A sum of squares for a Heisenberg magnet on a graph of seven sites and seven bonds

Site i has spin sᵢ and spin vector Sᵢ (ħ = 1). Enclose the lowest eigenvalue E₀ of
  (a) H = 3S₁·S₂ + S₂·S₃ + S₃·S₄ + 3S₃·S₅ + 3S₄·S₆ + 2S₅·S₆ + S₅·S₇, with all spins 1/2
  (b) H = S₁·S₂ + S₂·S₃ + 2S₃·S₄ + S₃·S₅ + S₄·S₆ + S₅·S₆ + S₅·S₇, with all spins 1/2

Bounds are rounded outwards (lower ones down, upper ones up). Percentages come from the rounded numbers as printed.

(a) The aim is to write the energy as a constant plus squares A†A, whose means cannot be negative. Write [i j] for 4Sᵢ·Sⱼ. For spins ½, [i j]² = 3 − 2[i j] and [i j][j k] + [j k][i j] = 2[i k]. Let K = 4H = 3[1 2] + [2 3] + [3 4] + 3[3 5] + 3[4 6] + 2[5 6] + [5 7], and take
  A₁ = 7 + [3 4] + 2[4 6]
    A₁² = 64 + 12[3 4] + 20[4 6] + 4[3 6]
  A₂ = 10 + 3[1 2] + [2 3]
    A₂² = 130 + 42[1 2] + 18[2 3] + 6[1 3]
  A₃ = 11 + 3[3 5] + 2[5 6] + [5 7]
    A₃² = 163 + 48[3 5] + 36[5 6] + 20[5 7] + 12[3 6] + 6[3 7] + 4[6 7]
  A₄ = 3[3 4] + 5[3 6]
    A₄² = 102 − 18[3 4] + 30[4 6] − 50[3 6]
Let W = 21A₁² + 10A₂² + 10A₃² + 4A₄², and compare it with the energy term by term:
operator | coefficient in W | in 180K
[1 2] | 10·42 = 420 | 540
[2 3] | 10·18 = 180 | 180
[3 4] | 21·12 + 4·(−18) = 180 | 180
[3 5] | 10·48 = 480 | 540
[4 6] | 21·20 + 4·30 = 540 | 540
[5 6] | 10·36 = 360 | 360
[5 7] | 10·20 = 200 | 180
[3 6] | 21·4 + 10·12 + 4·(−50) = 4 | 0
[1 3] | 10·6 = 60 | 0
[3 7] | 10·6 = 60 | 0
[6 7] | 10·4 = 40 | 0
1 | 21·64 + 10·130 + 10·163 + 4·102 = 4682 | 0
So 180K = W − 4682 + 120[1 2] + 60[3 5] − 20[5 7] − 4[3 6] − 60[1 3] − 60[3 7] − 40[6 7]. As ⟨W⟩ ≥ 0 and each bracket is −3 or 1, 4E₀ ≥ (−4682 − 360 − 180 − 20 − 4 − 60 − 60 − 40)/180 = −901/30 ≥ −30.0334.

For an upper bound, take a + 3b, where a = (1,2)(3,4)(5,6), b = (1,2)(3,5)(4,6) are products of singlets (↑↓ − ↓↑)/√2, with the free spin up. Between two of them, Sᵢ·Sⱼ is −3/4 or 3/4 times the overlap if their bonds link i to j in an odd or even number of steps, and otherwise 0. So
  ⟨a|H|a⟩ = (3/4)(−3 − 1 − 2) = −9/2
  ⟨a|b⟩ = 1/2, ⟨a|H|b⟩ = (3/8)(−3 − 1 − 3 − 3 − 2) = −9/2
  ⟨b|H|b⟩ = (3/4)(−3 − 3 − 3) = −27/4
and ⟨H⟩ = [−9/2 + 6·(−9/2) + 9·(−27/4)]/[1 + 6·(1/2) + 9] = −369/52 ≤ −7.0961.

Hence −7.5084 ≤ E₀ ≤ −7.0961, a gap of 5.8% of the trial energy's depth below the spectrum's mean (at 0). Numerically (uncertified) E₀ ≈ −7.2028, so the lower bound has 74% of the slack.

(b) Let K = 4H = [1 2] + [2 3] + 2[3 4] + [3 5] + [4 6] + [5 6] + [5 7], and take
  A₁ = 6 + 2[3 4] + [4 6]
    A₁² = 51 + 16[3 4] + 10[4 6] + 4[3 6]
  A₂ = 4 + [1 2] + [2 3]
    A₂² = 22 + 6[1 2] + 6[2 3] + 2[1 3]
  A₃ = 5 + [3 5] + [5 6] + [5 7]
    A₃² = 34 + 8[3 5] + 8[5 6] + 8[5 7] + 2[3 6] + 2[3 7] + 2[6 7]
  A₄ = 2[3 6] + [4 6]
    A₄² = 15 − 8[3 6] + 4[3 4] − 2[4 6]
Let W = 8A₁² + 12A₂² + 9A₃² + 4A₄²:
operator | in W | in 72K
[1 2] | 12·6 = 72 | 72
[2 3] | 12·6 = 72 | 72
[3 4] | 8·16 + 4·4 = 144 | 144
[3 5] | 9·8 = 72 | 72
[4 6] | 8·10 + 4·(−2) = 72 | 72
[5 6] | 9·8 = 72 | 72
[5 7] | 9·8 = 72 | 72
[3 6] | 8·4 + 9·2 + 4·(−8) = 18 | 0
[1 3] | 12·2 = 24 | 0
[3 7] | 9·2 = 18 | 0
[6 7] | 9·2 = 18 | 0
1 | 8·51 + 12·22 + 9·34 + 4·15 = 1038 | 0
So 72K = W − 1038 − 18[3 6] − 24[1 3] − 18[3 7] − 18[6 7]. Thus 4E₀ ≥ (−1038 − 18 − 24 − 18 − 18)/72 = −31/2 = −15.5.

For an upper bound, take 4a + 3b + 4c + 2d, where a = (1,2)(3,4)(5,6), b = (1,2)(3,5)(4,6), c = (1,2)(3,4)(5,7), d = (2,3)(4,6)(5,7). So
  ⟨a|H|a⟩ = (3/4)(−1 − 2 − 1) = −3
  ⟨a|b⟩ = 1/2, ⟨a|H|b⟩ = (3/8)(−1 − 2 − 1 − 1 − 1) = −9/4
  ⟨a|c⟩ = 1/2, ⟨a|H|c⟩ = (3/8)(−1 − 2 − 1 − 1) = −15/8
  ⟨a|d⟩ = 1/8, ⟨a|H|d⟩ = (3/32)(−1 − 1 − 2 − 1 − 1 − 1 − 1) = −3/4
  ⟨b|H|b⟩ = (3/4)(−1 − 1 − 1) = −9/4
  ⟨b|c⟩ = 1/4, ⟨b|H|c⟩ = (3/16)(−1 − 2 − 1 − 1 − 1 − 1) = −21/16
  ⟨b|d⟩ = 1/4, ⟨b|H|d⟩ = (3/16)(−1 − 1 − 1 − 1 − 1) = −15/16
  ⟨c|H|c⟩ = (3/4)(−1 − 2 − 1) = −3
  ⟨c|d⟩ = 1/4, ⟨c|H|d⟩ = (3/16)(−1 − 1 − 2 − 1 − 1) = −9/8
  ⟨d|H|d⟩ = (3/4)(−1 − 1 − 1) = −9/4
and ⟨H⟩ = [16·(−3) + 24·(−9/4) + 32·(−15/8) + 16·(−3/4) + 9·(−9/4) + 24·(−21/16) + 12·(−15/16) + 16·(−3) + 16·(−9/8) + 4·(−9/4)]/[16 + 24·(1/2) + 32·(1/2) + 16·(1/8) + 9 + 24·(1/4) + 12·(1/4) + 16 + 16·(1/4) + 4] = −39/11 ≤ −3.5454.

Hence −3.875 ≤ E₀ ≤ −3.5454, a gap of 9.3% of the trial energy's depth below the spectrum's mean (at 0). Numerically E₀ ≈ −3.6106, so the lower bound has 80% of the slack.